A one-dimensional cluster A₄B with contact forces

The real line holds four bosons A of mass 1 and one particle B of mass 2. H = Σpᵢ²/2mᵢ + Σgᵢⱼδ(xᵢ − xⱼ) over ten pairs (ħ = 1), where g(AA) = −1 and g(AB) = −1. Is A₄B stable, and where is the bottom E of its spectrum?

Decimal bounds, including those on the margin of stability, are rounded outwards (lower ones down, upper ones up). Percentages come from the printed bounds.

A pair of reduced mass μ has the cusp exp(−κ|x|), with κ = −μg: κ(AA) = 1 × 1/2 = 1/2 and κ(AB) = 1 × 2/3 = 2/3. So A₂ is bound at −½ × 1/2 × 1 = −1/4 and AB is bound at −½ × 2/3 × 1 = −1/3.

Hall–Post: the internal kinetic energy is the sum of the pairs' relative ones with weights (mᵢ + mⱼ)/6, and each weight divides that pair's energy. That gives E ≥ −6 × (1/4)/(1/3) − 4 × (1/3)/(1/2) = −43/6 ≥ −7.1667.

Barta: E is at least the least Hψ/ψ of any positive ψ. The product ψ of the ten cusps cancels every δ, and decays in each gap at the rate a = Σκ of the pairs spanning it. With vᵢ = −∂ᵢ ln ψ/mᵢ, the three orderings up to reflection have
ordering | a | v | Hψ/ψ = −Σ½mv² | probability
AAAAB | 13/6, 10/3, 7/2, 8/3 | −13/6, −7/6, −1/6, 5/6, 4/3 | −169/72 − 49/72 − 1/72 − 25/72 − 16/9 = −31/6 | 65/187
AAABA | 13/6, 10/3, 7/2, 13/6 | −13/6, −7/6, −1/6, 2/3, 13/6 | −169/72 − 49/72 − 1/72 − 4/9 − 169/72 = −35/6 | 80/187
AABAA | 13/6, 10/3, 10/3, 13/6 | −13/6, −7/6, 0, 7/6, 13/6 | −169/72 − 49/72 − 49/72 − 169/72 = −109/18 | 42/187
The least value, in AABAA, proves E ≥ −109/18 ≥ −6.0556. The probabilities go as 1/Πa, halved for AABAA with no separate mirror image, and averaging gives E ≤ −373/66 ≤ −5.6515.

The v need not be a gradient. Squaring ∂ᵢ + mᵢvᵢ proves E ≥ −max Σ½mv² whenever the separation speeds of two neighbours, before and after their exchange, add up to at least −2g: 2 for AA and 2 for AB. The optimum rounds to this, with v reversed and negated in mirror images.
ordering | v | Σ½mv²
AAAAB | −2.23, −1.23, −0.23, 0.77, 1.45 | 5.6683
AAABA | −2.16, −1.16, −0.16, 0.73, 2.05 | 5.65255
AABAA | −2.11, −1.11, 0, 1.11, 2.11 | 5.6842
In AAABA, for instance, AA has 2 × 1 = 2, AB has 0.89 + 1.11 = 2 with AABAA and BA has 1.32 + 0.68 = 2 with AAAAB. Hence E ≥ −5.6842.

For an upper bound, let the rate in a gap depend freely on the two groups that it separates: a = 2.1 for A–A₃B, 2.8 for B–A₄, 3.3 for A₂–A₂B and 3.5 for AB–A₃.
ordering | probability | v | Σ½mv² | contacts Σga
AAAAB | 0.3289 | −2.1, −1.2, −0.2, 0.7, 1.4 | 5.150 | −2.1 − 3.3 − 3.5 − 2.8 = −11.7
AAABA | 0.4385 | −2.1, −1.2, −0.2, 0.7, 2.1 | 5.640 | −2.1 − 3.3 − 3.5 − 2.1 = −11
AABAA | 0.2326 | −2.1, −1.2, 0, 1.2, 2.1 | 5.850 | −2.1 − 3.3 − 3.3 − 2.1 = −10.8
The unrounded entries give E ≤ −5.6560, and sums of 3, 8 and 24 such functions, with identical particles told apart and then symmetrized, give −5.6601, −5.6607 and −5.6609 (2.1 s).

Against E ≤ −5.6609, relative gaps are 27% for Hall–Post, 7.0% for Barta and 0.074% for the unrounded v, whose bound is −5.6651 (8 ms). Uncertified, the optimum's multipliers (and the trial state) give probability 0.445 (0.440) to AAABA, 0.313 (0.324) to AAAAB and 0.242 (0.236) to AABAA, while ⟨δ⟩ is 1.07 (1.06) for AA and 1.23 (1.24) for AB.

The same bound on the fragments gives thresholds of at least −2.9163 for A + A₃B, −5/2 for B + A₄, at least −1.4723 for A₂ + A₂B and −4/3 for AB + A₃. So A₄B is stable, by at least 2.7446, or about 48% of |E|.